A dilute two-dimensional Bose gas with four repulsive steps

Spinless bosons fill the plane, with ħ = mass = 1 and a pair potential v(r) that is 36 up to r = 0.1, 4 up to r = 0.2, 2.25 up to r = 0.8, 1 up to r = 1 and 0 beyond. We bound the ground-state energy per particle, e, in the thermodynamic limit, at the densities n = 0.002, n = 2×10⁻⁷, n = 5×10⁻¹⁴ and n = 2×10⁻⁴⁴.

Bounds on e are rounded outwards (lower ones down, upper ones up), and the gaps between them come from the printed numbers. Each k² is rounded down.

Solve ∇²f = vf outwards, with I₀(κr) and K₀(κr), κ = √v: κ = 6 gives f′/f = 1.724 at r = 0.1, κ = 2 gives f′/f = 1.043 at r = 0.2, κ = 1.5 gives f′/f = 0.8619 at r = 0.8 and κ = 1 gives f′/f = 0.7547 at r = 1. Matching ln(r/a) gives the scattering length a = exp(−1/0.7547) = 0.2658. Energies marked * are in units of the dilute limit, 2πn/|ln na²|.

Dyson's lemma. If −∇²f + vf = k²f has f > 0 and f′ ≥ 0 up to R, then integrating along rays in the other particles' Voronoi cells gives H ≥ k²X/2, where X counts the particles with a neighbour within R. The others form a packing, so their share is at most 2/(√3 nR²) (Thue), and e ≥ k²(1 − share)/2.

From above, take such an f with f′(b) just above 0, scaled to 1 from b on. Its product over pairs has e = (n/2)∫g(v − ½∇²ln f) (Jackson–Feenberg). The bracket is nonnegative, and as f ≤ 1 the pair distribution obeys g ≤ f²/(1 − h)², with h = n∫(1 − f²). So e ≤ e₂/(1 − h)², where e₂ = (n/2)∫(f′² + vf²).

Quantity | n = 0.002 | n = 2×10⁻⁷ | n = 5×10⁻¹⁴ | n = 2×10⁻⁴⁴
na² | 0.000141 | 1.41×10⁻⁸ | 3.53×10⁻¹⁵ | 1.41×10⁻⁴⁵
R | 33 | 3400 | 6.7×10⁶ | 1.1×10²²
k² | 0.000447 | 1.98×10⁻⁸ | 2.73×10⁻¹⁵ | 3.22×10⁻⁴⁶
packed share | 0.5302 | 0.4994 | 0.514 | 0.477
e* ≥ | 0.0740 | 0.0712 | 0.0702 | 0.0691
b | 10 | 1000 | 2×10⁶ | 3×10²¹
h | 0.0901 | 0.0392 | 0.02015 | 0.00560
e₂* | 1.2958 | 1.1294 | 1.06701 | 1.02185
e* ≤ | 1.5652 | 1.2235 | 1.1114 | 1.0334

Cells (Lieb–Yngvason). In Neumann cells of side ℓ, keep a share η of the kinetic energy, with gap Δ = ηπ²/(2ℓ²), and turn the rest into UX, with U = (1 − η)k²/2. In the constant state |0⟩ of p particles, let q be the chance that a pair is within R, and q₀ ≤ 1 its value without walls. Then ⟨X⟩ ≥ x = p(q/q₀)(1 − (1 − q₀)^(p−1)), and counting pairs gives ⟨X²⟩/⟨X⟩ ≤ w = min(p, p(p − 1)q[2 + (p − 2)(4q₀ + (p − 3)q)]/x). Since X ≥ X|0⟩⟨0|X/⟨X⟩, the cell's energy Eₚ is at least the smaller root of E² − (Δ + Uw)E + ΔUx, and E₁ = 0. If Eₚ ≥ μp − c up to a p at which Eₚ ≥ μp, superadditivity extends that to all p, and e ≥ μ − c/(nℓ²). The tables show a few p, and their x, w and Eₚ* use unrounded inputs.

n = 0.002: ℓ = 31, R = 11, k² = 0.00546 and η = 0.61 give Δ* = 2.21, U* = 0.751 and q = 0.2843. Take μ* = 0.2130.
p | 2 | 3 | 4
x | 0.5687 | 1.369 | 2.240
w | 2.000 | 3.000 | 4.000
Eₚ* | 0.2746 | 0.5859 | 0.8525
Eₚ* − μ*p | −0.1514 | −0.0531 | 0.0005
The worst of all p ≤ 4 is p = 1, so e* ≥ 0.2130 − 0.213/1.922, which certifies 0.102.

n = 2×10⁻⁷: ℓ = 3300, R = 1000, k² = 2.66×10⁻⁷ and η = 0.55 give Δ* = 3.58, U* = 0.861 and q = 0.2185. Take μ* = 0.2661.
p | 2 | 4 | 6
x | 0.4370 | 1.938 | 3.716
w | 2.000 | 4.000 | 6.000
Eₚ* | 0.2676 | 0.9908 | 1.605
Eₚ* − μ*p | −0.2646 | −0.0736 | 0.0084
The worst of all p ≤ 6 is p = 1, so e* ≥ 0.2661 − 0.2661/2.178, which certifies 0.143.

n = 5×10⁻¹⁴: ℓ = 6.6×10⁶, R = 2.1×10⁶, k² = 2.99×10⁻¹⁴ and η = 0.4 give Δ* = 4.80, U* = 0.950 and q = 0.2373. Take μ* = 0.3432.
p | 2 | 4 | 6
x | 0.4746 | 2.038 | 3.816
w | 2.000 | 4.000 | 6.000
Eₚ* | 0.3403 | 1.267 | 2.062
Eₚ* − μ*p | −0.3461 | −0.1058 | 0.0028
The worst of all p ≤ 6 is p = 2, so e* ≥ 0.3432 − 0.3461/2.178, which certifies 0.184.

n = 2×10⁻⁴⁴: ℓ = 1.2×10²², R = 2.9×10²¹, k² = 4.75×10⁻⁴⁵ and η = 0.36 give Δ* = 10.1, U* = 1.25 and q = 0.1475. Take μ* = 0.4783.
p | 2 | 3 | 7 | 10
x | 0.2951 | 0.8041 | 3.961 | 6.744
w | 2.000 | 3.000 | 7.000 | 10.00
Eₚ* | 0.3030 | 0.7768 | 3.198 | 4.787
Eₚ* − μ*p | −0.6536 | −0.6581 | −0.1501 | 0.004
The worst of all p ≤ 10 is p = 3, so e* ≥ 0.4783 − 0.6581/2.88, which certifies 0.249.

Result | n = 0.002 | n = 2×10⁻⁷ | n = 5×10⁻¹⁴ | n = 2×10⁻⁴⁴
e* ≥, cells reoptimized for Temple's Ux(Δ − Uw)/(Δ − Ux) | 0.0798 | 0.109 | 0.152 | 0.233
best gap/upper bound | 93% | 88% | 83% | 76%